Moment hierarchy for the spin-3/2 Heisenberg model on the Cairo pentagonal lattice, J = (1, 1)

Spins 3/2 sit on the infinite Cairo pentagonal lattice (the dual of the tiling 3².4.3.4). Its 2D cell has six sites (A1, A2, B1 to B4), and B2(0,−1) is B2 shifted by (0,−1) cells. Each cell's ten bonds form two symmetry classes:
class 1, J₁ = 1: A1–B1, A1–B2(0,−1), A1–B3, A1–B4, A2–B1(1,0), A2–B2, A2–B3, A2–B4(1,1) (making a connected net)
class 2, J₂ = 1: B1–B2, B3–B4(1,0) (making dimers)
H = Σ J Sᵢ·Sⱼ counts each bond once, with ħ = 1. Bound the ground-state energy per site, e.

Bounds and proved ranges are rounded outwards (lower ends down, upper ends up), and a tiny safety margin can shift even round values. Gaps and percentages come from the printed numbers.

Let c₁, c₂ be the means of ⟨S·S⟩ over each class. Then e = (4/3)c₁ + (1/3)c₂. Squares give a first bound. Their four-spin terms cancel by S×S = iS, and an unbonded pair is given its extreme S·S.
Let S be A1's spin, and L₁ the sum over B1, B2(0,−1), B3, B4. For U = −7S − 1.5 L₁ + iS×L₁ and V = 10.5 + S·L₁,
  0 ≤ U†·U + V² = 294 + 52S·L₁ + 6L₁².
On average S·L₁ = 4c₁ and L₁² ≤ 42, so 208c₁ ≥ −546.
Let S be B1's spin, and L₁ the sum over A1, A2(−1,0) and L₂ the spin of B2. For U = −4.6 S − 1.1 L₁ − 1.5 L₂ + iS×(0.7 L₁ + L₂) and V = 6.9 + S·(0.7 L₁ + L₂),
  0 ≤ U†·U + V² = 126.96 + 24.19 S·L₁ + 32.8 S·L₂ + 3.0475 L₁² + 8.55 L₁·L₂ + 6L₂².
On average S·L₁ = 2c₁, S·L₂ = c₂, L₁² ≤ 12, L₁·L₂ ≤ 4.5 and L₂² = 3.75, so 48.38 c₁ + 32.8 c₂ ≥ −224.505.
Multiplying by 0.004046 and 0.01016 and adding gives e ≥ −4.49009 + R, with the remainder R = 0.00023 c₁ + 0.00009 c₂ (rounded away from zero). Since c₁ ≥ −15/4 and c₂ ≥ −15/4, R ≥ −0.0012. So e ≥ −4.4913.

Any state bounds e from above. These repeat a unit along the given cell vectors, perhaps with commuting or disjoint gates on top, so that interval arithmetic can evaluate them on the infinite lattice.
optimized unit | repeated by | e ≤
twelve unentangled spins | (1,1) (1,−1) | −2.8713
twelve spins with 20 commuting gates exp(−iθSᶻSᶻ), one a bond, in local axes | (1,1) (1,−1) | −3.2656
two 6-site clusters | (1,1) (1,−1) | −3.1698
three 8-site clusters joined by eleven 2-site gates | (2,0) (0,2) | −3.3079

The matrix ⟨P†Q⟩ over any list of operators is positive semidefinite in every state. A ground state averaged over symmetries keeps its energy, so entries can be equated under translations and 8 point operations, and many vanish or coincide by spin symmetries and time reversal. Optimizing over the remaining entries, or moments, is a semidefinite program, whose dual certificate is verified in interval arithmetic. Lists are centred on A1 and B1, with 1 included, and reach is the sum of an operator's sites' distances from the centre, in bonds. For example, with A1, B1, B3 as sites 0 to 2, the matrix's real part, summed over components, includes
P \ Q | S₀ | S₁ | S₂ | iS₀×S₁ | iS₀×S₂
S₀ | 15/4 | c₁ | c₁ | −c₁ | −c₁
S₁ | c₁ | 15/4 | ⟨S₁·S₂⟩ | c₁ | 0
S₂ | c₁ | ⟨S₁·S₂⟩ | 15/4 | 0 | c₁
iS₀×S₁ | −c₁ | c₁ | 0 | 225/16 − c₁ − ⟨(S₀·S₁)²⟩ | (15/4)⟨S₁·S₂⟩ − Re⟨(S₀·S₁)(S₀·S₂)⟩
iS₀×S₂ | −c₁ | 0 | c₁ | (15/4)⟨S₁·S₂⟩ − Re⟨(S₀·S₁)(S₀·S₂)⟩ | 225/16 − c₁ − ⟨(S₀·S₂)²⟩

rung | operators added (how many at each centre) | moments | e ≥ | relative gap to −3.3079 | uncertified c₁, c₂ | seconds
1 | Sᵢ to reach 1 (5+4) | 6 | −6.2501 | 89% | −3.75, −3.75 | <0.1
2 | Sᵢ to reach 4 (41+39) | 67 | −4.7856 | 45% | −2.65, −3.75 | <0.1
3 | Sᵢ·Sⱼ on bonds to reach 6 (32+31) | 146 | −4.7856 | 45% | −2.65, −3.75 | <0.1
4 | Sᵢ×Sⱼ on bonds to reach 6 (32+31) | 291 | −3.6273 | 9.7% | −2.06, −2.65 | 0.1
5 | rank-2 SᵢSⱼ on bonds to reach 6 (32+31) | 291 | −3.6273 | 9.7% | −2.06, −2.65 | 0.2
6 | products of spins two steps apart to reach 3 (66+51) | 827 | −3.6009 | 8.9% | −2.02, −2.70 | 0.5
7 | three-spin products to reach 3 (56+44) | 1339 | −3.5407 | 7.0% | −1.99, −2.68 | 1
8 | Sᵢ to reach 7 (113+112); Sᵢ·Sⱼ on bonds to reach 8 (56+53); Sᵢ×Sⱼ on bonds to reach 12 (124+124); rank-2 SᵢSⱼ on bonds to reach 8 (56+53); products of spins two steps apart to reach 5 (174+162); three-spin products to reach 6 (152+144) | 6958 | −3.5099 | 6.1% | −1.97, −2.64 | 120
Rank 2 is the symmetric traceless part of the tensor product, and pairs two steps apart get all three products. Three-spin products live on connected triples, as Sᵢ(Sⱼ·Sₖ) and Sᵢ·(Sⱼ×Sₖ). The levels of a two-arm star require c₁ + c₂ ≥ −6, but rungs 1, 2 and 3 have −7.50, −6.40 and −6.40. Rung 4 has −4.71.

Starting from rung 7's −3.5407, each group of operators is either dropped or extended by one shell, and the extensions' gains were used to choose rung 8:
operators | e ≥ if dropped | next reach (how many) | moments | e ≥ if extended
Sᵢ | −3.5978 | 5 (61+59) | 1577 | −3.5381
Sᵢ·Sⱼ on bonds | −3.5645 | 7 (52+49) | 1453 | −3.5404
Sᵢ×Sⱼ on bonds | −3.6472 | 7 (52+49) | 1566 | −3.5285
rank-2 SᵢSⱼ on bonds | −3.5407 | 7 (52+49) | 1680 | −3.5407
products of spins two steps apart | −3.5619 | 4 (114+108) | 1852 | −3.5348
three-spin products | −3.6009 | 5 (104+96) | 2394 | −3.5335
Dropping Sᵢ×Sⱼ on bonds costs most, 0.1065 or 46% of that rung's gap. Of the extensions that were run, that of Sᵢ×Sⱼ on bonds gains most, 0.0122 or 5.2% of that rung's gap.

Rung 8 raises the −4.4913 worked out above to −3.5099, with a separate certificate that isn't printed. So −3.5099 ≤ e ≤ −3.3079, which is 0.4366 to 0.6386 below the unentangled state's −2.8713. Minimizing and maximizing a mean under rung 7 and e ≤ −3.3079 bounds it too.
symmetry-averaged mean | rung 8, uncertified | best trial state | proved range
c₁ | −1.972 | −1.804 | −2.271 to −1.651
c₂ | −2.643 | −2.709 | −3.316 to −0.841
S·S on A1–B2 (2 steps) | 1.182 | not run | −0.352 to 1.634
S·S on A1–A2 (2 steps) | 0.285 | not run | −0.599 to 1.531
S·S on A1–B1(1,0) (3 steps) | 0.773 | not run | −1.841 to 1.844
S·S on A1–A1(1,0) (3 steps) | −1.381 | not run | −2.731 to 1.119
S·S on A1–B1(−1,0) (4 steps) | 1.199 | not run | not run

At other values of the spin S, rung 7 and a state with commuting gates, its repeating unit and angles chosen afresh for each row, give these bounds, beside the rung's uncertified means, all divided by S²:
S | e/S² ≥ | e/S² ≤ | relative gap | c₁ | c₂ | S·S on A1–B2
1/2 | −2.1771 | −1.8348 | 19% | −1.21 | −1.69 | 0.42
1 | −1.7362 | −1.5429 | 13% | −0.97 | −1.32 | 0.51
2 | −1.4944 | −1.4065 | 6.2% | −0.84 | −1.13 | 0.58
5/2 | −1.4478 | −1.3799 | 4.9% | −0.81 | −1.10 | 0.60
3 | −1.4174 | −1.3624 | 4.0% | −0.79 | −1.08 | 0.62